Choosing moments to bound the energy of a nine-site piece of the triangular lattice in the attractive Hubbard model

The sites, with one orbital each, lie on a triangular grid:

 1   2
   3   4   5   6
     7       8
       9

The 12 nearest-neighbour bonds are 1–2–3–4–5–6, 1–3, 2–4, 3–7, 4–7, 5–8, 6–8 and 7–9. The Hamiltonian is H = −t Σ hᵢⱼ + U Σ nᵢ↑nᵢ↓, where hᵢⱼ = Σσ (c†ᵢσ cⱼσ + h.c.) hops along a bond. Here t = −1 and U = −4, so energies are in units of |t|.

E₀ is the lowest energy of this finite lattice model with nine electrons. Which of 12 families of constraints raise a lower bound on it most cheaply?

Bounds are rounded outwards (lower ones down, upper ones up), and in the table of candidates, shares between 1.5% and 2% are rounded down. Unless stated otherwise, gaps and percentages come from the printed numbers.

The one-electron levels are −2.031, −1.641, −1 (twice), −0.634, 0.145, 1.042, 2.027 and 3.093, so nine free electrons leave an open shell, with one in the orbital at −0.634, at a total of −11.98. With the interaction, the best determinant found gives E₀ ≤ −22.070, and a Lanczos vector of spin 1/2 over 15,876 determinants gives E₀ ≤ −23.274. Their difference, 1.204, serves as the correlation energy.

A ground state chosen with total Sᶻ = ½ makes the matrix ⟨A†B⟩ positive semidefinite for A, B in any list of operators, and has ⟨A†(Σnᵢ − 9)⟩ = ⟨A†(Sᶻ − ½)⟩ = 0, so the least ⟨H⟩ under these conditions is a lower bound. The first list has 1, cᵢσ, nᵢ, nᵢ↑nᵢ↓, cᵢ↑cᵢ↓, the spins Sᵢ and their adjoints. Averaging over the symmetry (6↔8) leaves 398 unknown moments, and the bound is −27.979, which up to rounding is the free value plus U for four pairs. No state has the optimal moments found. They make site 1 empty, single and double with probabilities p₀ = 0.548, p₁ = 0.001 and p₂ = 0.451, for which Cauchy–Schwarz limits √(⟨h₁₂⟩² + ⟨h₁₃⟩²) to √(8p₁)(√p₀ + √p₂) = 0.13, yet they have √(1.294² + 1.000²) = 1.64.

At site 2 the equations of motion are
  [c₂↑, H] = c₁↑ + c₃↑ + c₄↑ − 4n₂↓c₂↑,
  [n₂↓c₂↑, H] = −4n₂↓c₂↑ + (n₂↓c₁↑ − S⁻₂c₁↓ + c†₁↓c₂↑c₂↓) + (n₂↓c₃↑ − S⁻₂c₃↓ + c†₃↓c₂↑c₂↓) + (n₂↓c₄↑ − S⁻₂c₄↓ + c†₄↓c₂↑c₂↓).
They suggest some of these 12 candidates, each taken together with adjoints, spin-rotated images and i ↔ j:
- Hubbard operators: nᵢ↓cᵢ↑ on the 9 sites
- hops: Σσ c†ᵢσ cⱼσ on the 12 bonds
- triplet pairs: cᵢ↑cⱼ↑ on the 12 bonds
- spin-dressed electrons: Sᶻᵢcⱼ↑ + S⁻ᵢcⱼ↓ on the 12 bonds
- charge-dressed electrons: nᵢcⱼ↑ on the 12 bonds
- pair-dressed holes: c†ⱼ↓cᵢ↑cᵢ↓ on the 12 bonds
- electron triples: cᵢ↑cᵢ↓cⱼ↑ on the 12 bonds
- assisted hops: Σσ (nᵢ,−σ − ½)c†ᵢσ cⱼσ on the 12 bonds
- distant charge dressings: nᵢcₖ↑ on the 10 pairs i, k two bonds apart
- distant pair dressings: c†ₖ↓cᵢ↑cᵢ↓ on the 10 pairs i, k two bonds apart
- two-site density matrices: ρ ⪰ 0 on the 12 bonds
- three-site density matrices: ρ ⪰ 0 on the 16 connected triples

Each round tries every candidate left. The table gives the share of the remaining gap that it closes, and in brackets the moments that it adds. Of those that close at least 2% and a third of the round's largest share, the best per added moment is kept. A row ends when its family is kept, and too large means over 3500 moments. Nothing tried in round 5 reaches 2%, so we stop there. Figures for sets whose bounds aren't printed use unrounded values.

candidate | round 1 | round 2 | round 3 | round 4 | round 5
Hubbard operators | 77% (172) | 68% (108)
hops | 40% (349) | 18% (307) | 1.5% (307) | <0.1% (263) | 0% (241)
triplet pairs | 0% (223) | 4% (202) | 3% (202) | 0.1% (202) | 0% (170)
spin-dressed electrons | 51% (733) | 20% (669) | 19% (906) | 24% (1392) | too large
charge-dressed electrons | 0% (675) | 15% (611) | 31% (827)
pair-dressed holes | 0% (625) | 20% (583) | 24% (841) | 46% (1275)
electron triples | 0% (563) | 5% (519) | 0.1% (519) | 0.1% (431) | 1% (220)
assisted hops | 45% (892) | 15% (828) | 2% (819) | <0.1% (754) | 0% (689)
distant charge dressings | 0% (540) | 4% (540) | 8% (694) | 13% (945) | too large
distant pair dressings | 0% (497) | 3% (497) | 10% (681) | 14% (1202) | too large
two-site density matrices | 43% (64)
three-site density matrices | 75% (2524) | 56% (2460) | 43% (2406) | 40% (2063) | too large

round | added | moments | largest block | seconds for the kept set | E₀ ≥ | gap/correlation energy
1 | two-site density matrices | 462 | 23 | 0.2 | −25.975 | 224%
2 | Hubbard operators | 570 | 23 | 0.5 | −24.137 | 72%
3 | charge-dressed electrons | 1397 | 37 | 1.7 | −23.867 | 49%
4 | pair-dressed holes | 2672 | 58 | 6.3 | −23.595 | 27%

The pair-dressed holes work together with the two-site density matrices: they raise the bound by under 0.001 in round 1, but by 0.545 in round 2. Once the Hubbard operators are in, the gain from three-site density matrices falls from 1.514 to 0.370. Leaving one family out of the final set multiplies its gap by 1.03 (two-site density matrices), 5.6 (Hubbard operators), 2.0 (charge-dressed electrons) and 1.85 (pair-dressed holes).

Here are some uncertified moments of the optima found, beside the symmetry-averaged trial state's.

moment | round 1 | round 2 | round 4 | trial state
⟨n₁⟩ | 0.826 | 0.872 | 0.827 | 0.746
⟨n₂⟩ | 1.138 | 1.119 | 1.225 | 1.364
⟨n₃⟩ | 1.174 | 1.196 | 1.237 | 1.304
⟨n₄⟩ | 1.006 | 0.960 | 0.951 | 0.884
⟨n₅⟩ | 1.020 | 0.975 | 1.007 | 1.059
⟨n₁↑n₁↓⟩ | 0.329 | 0.346 | 0.302 | 0.253
⟨n₂↑n₂↓⟩ | 0.477 | 0.446 | 0.486 | 0.552
⟨n₃↑n₃↓⟩ | 0.484 | 0.452 | 0.463 | 0.484
⟨n₄↑n₄↓⟩ | 0.441 | 0.333 | 0.316 | 0.269
⟨n₅↑n₅↓⟩ | 0.415 | 0.350 | 0.358 | 0.367
⟨h₁₂⟩ | −1.047 | −0.996 | −1.010 | −1.132
⟨h₁₃⟩ | −0.965 | −0.809 | −0.796 | −0.769
⟨h₂₃⟩ | −0.646 | −0.703 | −0.727 | −0.713
⟨h₂₄⟩ | −0.981 | −0.735 | −0.666 | −0.594
⟨h₃₄⟩ | −0.702 | −0.657 | −0.678 | −0.703

The mean occupations per one-electron orbital, each rounded on its own, are:

level | round 1 | round 2 | round 4 | trial state
−2.031 | 1.949 | 1.915 | 1.881 | 1.873
−1.641 | 1.984 | 1.868 | 1.849 | 1.845
−1.000 | 1.762 | 1.669 | 1.721 | 1.786
−0.634 | 1.255 | 1.088 | 1.070 | 1.028
0.145 | 0.217 | 0.448 | 0.341 | 0.263
1.042 | 0.045 | 0.176 | 0.166 | 0.161
2.027 | 0.018 | 0.131 | 0.162 | 0.164
3.093 | 0.008 | 0.036 | 0.088 | 0.094

With the multipliers checked in interval arithmetic, the families kept give −23.595 ≤ E₀ ≤ −23.274. For other values of U, here is the bracket with the first list and Hubbard operators, and the share of it that one more family closes. Families that would need 1800 moments or more in the original model are left out.

U | −8 | −2 | 1 | 2 | 4 | 8 | 16
E₀ ≤ | −37.354 | −17.143 | −9.837 | −8.027 | −5.433 | −3.078 | −1.610
E₀ ≥ | −38.947 | −17.633 | −10.028 | −8.677 | −6.800 | −4.592 | −2.661
hops | 0% | 0% | 2% | 4% | 2% | 1% | 1%
triplet pairs | 0% | 0% | 0% | 0% | 0% | 0% | 0%
spin-dressed electrons | 18% | 35% | 74% | 72% | 67% | 72% | 78%
charge-dressed electrons | 34% | 47% | 46% | 28% | 19% | 16% | 13%
pair-dressed holes | 31% | 32% | 27% | 20% | 12% | 8% | 6%
electron triples | 0% | 0% | 0% | 0% | 0% | 0% | 0%
assisted hops | 6% | 3% | 2% | 9% | 15% | 22% | 29%
distant charge dressings | 12% | 10% | 7% | 3% | 2% | 1% | 0.1%
distant pair dressings | 12% | 12% | 9% | 3% | 1% | 0.5% | 0.1%
two-site density matrices | 24% | 18% | 15% | 14% | 13% | 14% | 15%